Counting the levels of a hybrid string potential for bottomonium

In the continuum in three dimensions, H = −0.2∇² + V(r), in GeV and GeV⁻¹, for two quarks of mass 5, with V(r) = √(1.25 + 0.04r²) + 0.05/r. For E = 2.2, 2 and 1.7, limit the number N(ℓ) of levels below E with angular momentum ℓ, and the total Σ(2ℓ + 1)N(ℓ).

Limits and their constants are rounded outwards to the digits shown (lower ones down, upper ones up), before being turned into whole counts. The tables' limits and the percentages come from the printed numbers.

In t = ln r, N(ℓ) counts the levels of −d²/dt² − q below −λ², where λ = ℓ + ½ and q = r²(E − V)/0.2. At E = 2.2, q = −0.25r(1 − 44r + 2r√(125 + 4r²)), which peaks at r ≈ 6.5 and vanishes at 0.0462 and 9.44. As q ≤ 100.93 ≤ 10.5², only ℓ ≤ 9 can count (Hardy). Each nodal interval needs its own share of ∫q₊^p dt, where q₊ = max(q, 0) (Bargmann for p = 1, otherwise Glaser–Martin–Grosse–Thirring):
∫q₊ dt ≈ 105.83, times 1/2, gives N ≤ 52.92/λ
∫q₊² dt ≈ 7206.5, times 3/16, gives N ≤ 1352/λ³
∫q₊⁴ dt ≈ 5.0680×10⁷, times 945/8192, gives N ≤ 5847000/λ⁷
Solvable wells in t, with y ∝ r^b, give both limits. Morse's c + A(2y − y²) has ⌈(√A − √(λ² − c))/|b| − ½⌉ levels. A negative count means none. Interval arithmetic proves:
(a) Aimed at ℓ = 0, y = (r/6.5)² allows q ≥ −0.03 + 100(2y − y²), so N ≥ ⌈4.500 − √(λ² + 0.03)/2⌉.
(b) Aimed at ℓ = 6, y = (r/6.5)^(3/2) allows q ≤ 0.96 + 100(2y − y²), so N ≤ ⌈37/6 − 2√(λ² − 0.96)/3⌉ for λ² > 0.96.
(c) Aimed at ℓ = 0, y = (r/6.1)^(3/2) allows q ≤ 110(2y − y²), so N ≤ ⌈6.493 − 2λ/3⌉.
The table has the three integral limits that depend on λ, which are to be rounded down, and the lettered ones, which are to be rounded up. Then come the range that all the limits prove, and the true N from a validated node count.
ℓ | p=1 | p=2 | p=4 | (a) | (b) | (c) | proved | N
0 | 105.9 | 10900 | 749000000 | 4.23 | none | 6.16 | 5–7 | 5
1 | 35.3 | 401 | 343000 | 3.74 | 5.41 | 5.50 | 4–6 | 4
2 | 21.2 | 86.6 | 9580 | 3.24 | 4.64 | 4.83 | 4–5 | 4
3 | 15.2 | 31.6 | 909 | 2.74 | 3.93 | 4.16 | 3–4 | 3
4 | 11.8 | 14.9 | 157 | 2.24 | 3.24 | 3.50 | 3–4 | 3
5 | 9.63 | 8.13 | 38.5 | 1.74 | 2.56 | 2.83 | 2–3 | 2
6 | 8.15 | 4.93 | 11.93 | 1.24 | 1.89 | 2.16 | 2 | 2
7 | 7.06 | 3.21 | 4.39 | 0.74 | 1.21 | 1.50 | 1–2 | 1
8 | 6.23 | 2.21 | 1.83 | 0.24 | 0.54 | 0.83 | 1 | 1
9 | 5.58 | 1.58 | 0.84 | −0.26 | −0.13 | 0.16 | 0 | 0
The total, 165, is bracketed by 5 + 12 + 20 + 21 + 27 + 22 + 26 + 15 + 17 = 165 and 7 + 18 + 25 + 28 + 36 + 33 + 26 + 30 + 17 = 220. For ℓ ≤ 9, Bargmann alone allows 1024, and all the integrals 721. Numerically, as λ rises from ½, N drops at λ ≈ 1.39, 3.38, 5.33, 7.23 and 9.12. These have Σλ ≈ 26.45 and Σλ³ ≈ 1329, which are 50% and 98% of their Lieb–Thirring limits, 52.92 and 1352.

At E = 2, q = −0.25r(1 − 40r + 2r√(125 + 4r²)), which peaks at r ≈ 5.7 and vanishes at 0.0567 and 8.26. As q ≤ 64.1 ≤ 8.5², only ℓ ≤ 7 can count. The integrals are about 66.586, 2878.7 and 8161100, so N ≤ 33.30/λ, 539.8/λ³ and 941500/λ⁷.
(a) Aimed at ℓ = 0, y = (r/5.7)² allows q ≥ −0.04 + 64(2y − y²), so N ≥ ⌈3.500 − √(λ² + 0.04)/2⌉.
(b) Aimed at ℓ = 0, y = (r/5.7)^(3/2) allows q ≤ 65(2y − y²), so N ≤ ⌈4.875 − 2λ/3⌉.
ℓ | p=1 | p=2 | p=4 | (a) | (b) | proved | N
0 | 66.6 | 4320 | 121000000 | 3.23 | 4.55 | 4–5 | 4
1 | 22.2 | 160 | 55200 | 2.74 | 3.88 | 3–4 | 3
2 | 13.4 | 34.6 | 1550 | 2.24 | 3.21 | 3–4 | 3
3 | 9.52 | 12.6 | 147 | 1.74 | 2.55 | 2–3 | 2
4 | 7.40 | 5.93 | 25.2 | 1.24 | 1.88 | 2 | 2
5 | 6.06 | 3.25 | 6.19 | 0.74 | 1.21 | 1–2 | 1
6 | 5.13 | 1.97 | 1.93 | 0.24 | 0.55 | 1 | 1
7 | 4.44 | 1.28 | 0.71 | −0.26 | −0.12 | 0 | 0
The total, 84, is bracketed by 4 + 9 + 15 + 14 + 18 + 11 + 13 = 84 and 5 + 12 + 20 + 21 + 18 + 22 + 13 = 111.

At E = 1.7, q = −0.25r(1 − 34r + 2r√(125 + 4r²)), which peaks at r ≈ 4.4 and vanishes at 0.0859 and 6.35. As q ≤ 25.74 ≤ 5.5², only ℓ ≤ 4 can count. The integrals are about 26.189, 454.88 and 207770, so N ≤ 13.10/λ, 85.29/λ³ and 23970/λ⁷.
(a) Aimed at ℓ = 0, y = (r/4.4)² allows q ≥ −0.05 + 25(2y − y²), so N ≥ ⌈2.000 − √(λ² + 0.05)/2⌉.
(b) Aimed at ℓ = 0, y = (r/4.4)^(3/2) allows q ≤ 26(2y − y²), so N ≤ ⌈2.900 − 2λ/3⌉.
ℓ | p=1 | p=2 | p=4 | (a) | (b) | proved | N
0 | 26.2 | 683 | 3070000 | 1.72 | 2.57 | 2–3 | 2
1 | 8.74 | 25.3 | 1410 | 1.24 | 1.90 | 2 | 2
2 | 5.24 | 5.46 | 39.3 | 0.74 | 1.24 | 1–2 | 1
3 | 3.75 | 1.99 | 3.73 | 0.24 | 0.57 | 1 | 1
4 | 2.92 | 0.94 | 0.65 | −0.26 | −0.10 | 0 | 0
The total, 20, is bracketed by 2 + 6 + 5 + 7 = 20 and 3 + 6 + 10 + 7 = 26.